Laser alignment of selenoformaldehyde at 500 GW/cm²

Treat selenoformaldehyde (SMILES C=[Se]) as a rigid rotor with polarizabilities 8.18, 5.79 and 4.9 Å³ along its principal axes of inertia a, b and c (B3LYP/def2-TZVPPD), in a linearly polarized, nonresonant laser. With no angular momentum about the polarization, a state is a function of the polarization's direction n = (x, y, z) in that frame. In GHz, with L = −i n×∇ on the unit sphere, rounded rotational constants, a coupling of 0.3163 per Å³·GW/cm² and an isotropic shift dropped,

H = 295.3 L_x² + 12.43 L_y² + 11.93 L_z² − 519x² − 141y².

Ignoring nuclear spin, bound the ground level E, the distance δ to the lowest level that is odd under n → −n, and the alignment ⟨x²⟩. All claims are about this model, not about experiment.

Bounds, including derived ones, are rounded outwards (lower ones down, upper ones up). Percentages come from the printed numbers.

Write X = x², Y = y² and Z = z², so that X + Y + Z = 1. Since ‖(iL_x − w·yz)ψ‖² ≥ 0, L_x² ≥ w(Z − Y) − w²YZ for any real w, and cyclically for the other axes. The choices w = (−0.176, 5.6, −5.424) give

295.3 L_x² ≥ −51.9728(Z − Y) − 9.1472128YZ,
12.43 L_y² ≥ 69.608(X − Z) − 389.8048ZX,
11.93 L_z² ≥ −64.70832(Y − X) − 350.97792768XY,

so H ≥ U ≈ −384.68X − 153.74Y − 121.58Z − 9.15YZ − 389.8ZX − 350.98XY. A quadratic on a triangle is lowest at a corner, or at a stationary point of an edge or of the inside. The corners give −384.68, −153.74 and −121.58, and the stationary points −394.98 at (0.837, 0, 0.163), −394.95 at (0.829, 0.171, 0) and −395.02 at (0.833, 0.073, 0.094). Hence E ≥ −395.1, where the potential alone gives −519.

The table shows what each square is worth, with the other w's optimized again. If the w's add to zero, U is the local energy of the exponential of a quadratic form, as in Barta's method. Slack is the distance to the best upper bound below, −384.07588164, relative to the zero-point energy 135.

choice | bound | slack
all three free | −395.1 | 8.2%
sum zero: (−0.176, 5.6, −5.424) | −395.1 | 8.2%
without 295.3 L_x² | −395.5 | 8.5%
without 12.43 L_y² | −429.7 | 34%
without 11.93 L_z² | −428.1 | 33%

Here the third free parameter gains almost nothing over Barta's form.

From above, |x|⁵ has ⟨x²⟩ = 11/13 and energy 24.36·25/9 − 519·11/13 − 141/13, so E ≤ −382.3, too high by 1.3% of the zero-point energy. To converge, keep the spherical harmonics of one parity up to degree J (Ritz's upper bound), and among the rest replace the potential by −519. That lowers H and leaves only degree J + 2 coupled, while higher degrees lie above 11.93(J + 4)(J + 5) − 519.

J (even, odd) | E | odd level | δ | time
0, 1 | [−509, −220] | [−466, −315] | [−246, 194] | 10 ms
2, 3 | [−417, −360] | [−391, −377] | [−31, 40] | 10 ms
4, 5 | [−385.1, −382.4] | [−384.13, −383.73] | [−1.8, 1.4] | 20 ms
6, 7 | [−384.088, −384.038] | [−384.0120, −384.0070] | [0.026, 0.081] | 20 ms
8, 9 | [−384.07595, −384.07552] | [−384.011064, −384.011033] | [0.06445, 0.06492] | 30 ms
10, 11 | [−384.0758819, −384.0758800] | [−384.01106001, −384.01105987] | [0.0648199, 0.0648221] | 40 ms
12, 13 | [−384.07588169, −384.07588164] | [−384.01106001, −384.01105996] | [0.0648216, 0.0648218] | 70 ms

This passes the three squares at J = 4. Without the laser δ would be 24.36, so it is now 0.0027 of that. E is concave in the coefficient 519 of −x², with slope −⟨x²⟩. It is at least −379.9095 at 514 and −388.2472 at 524, and at most −384.0758 midway. So (−379.9095 + 384.0758)/5 ≤ ⟨x²⟩ ≤ (−384.0758 + 388.2472)/5, and the a axis of selenoformaldehyde has 0.8332 ≤ ⟨x²⟩ ≤ 0.8343. The last Ritz state has means (0.834, 0.084, 0.082) for (X, Y, Z), uncertified.

Gaps and ratios use the printed bounds unless stated. Intermediate decimals and uncertified values are each rounded from full precision.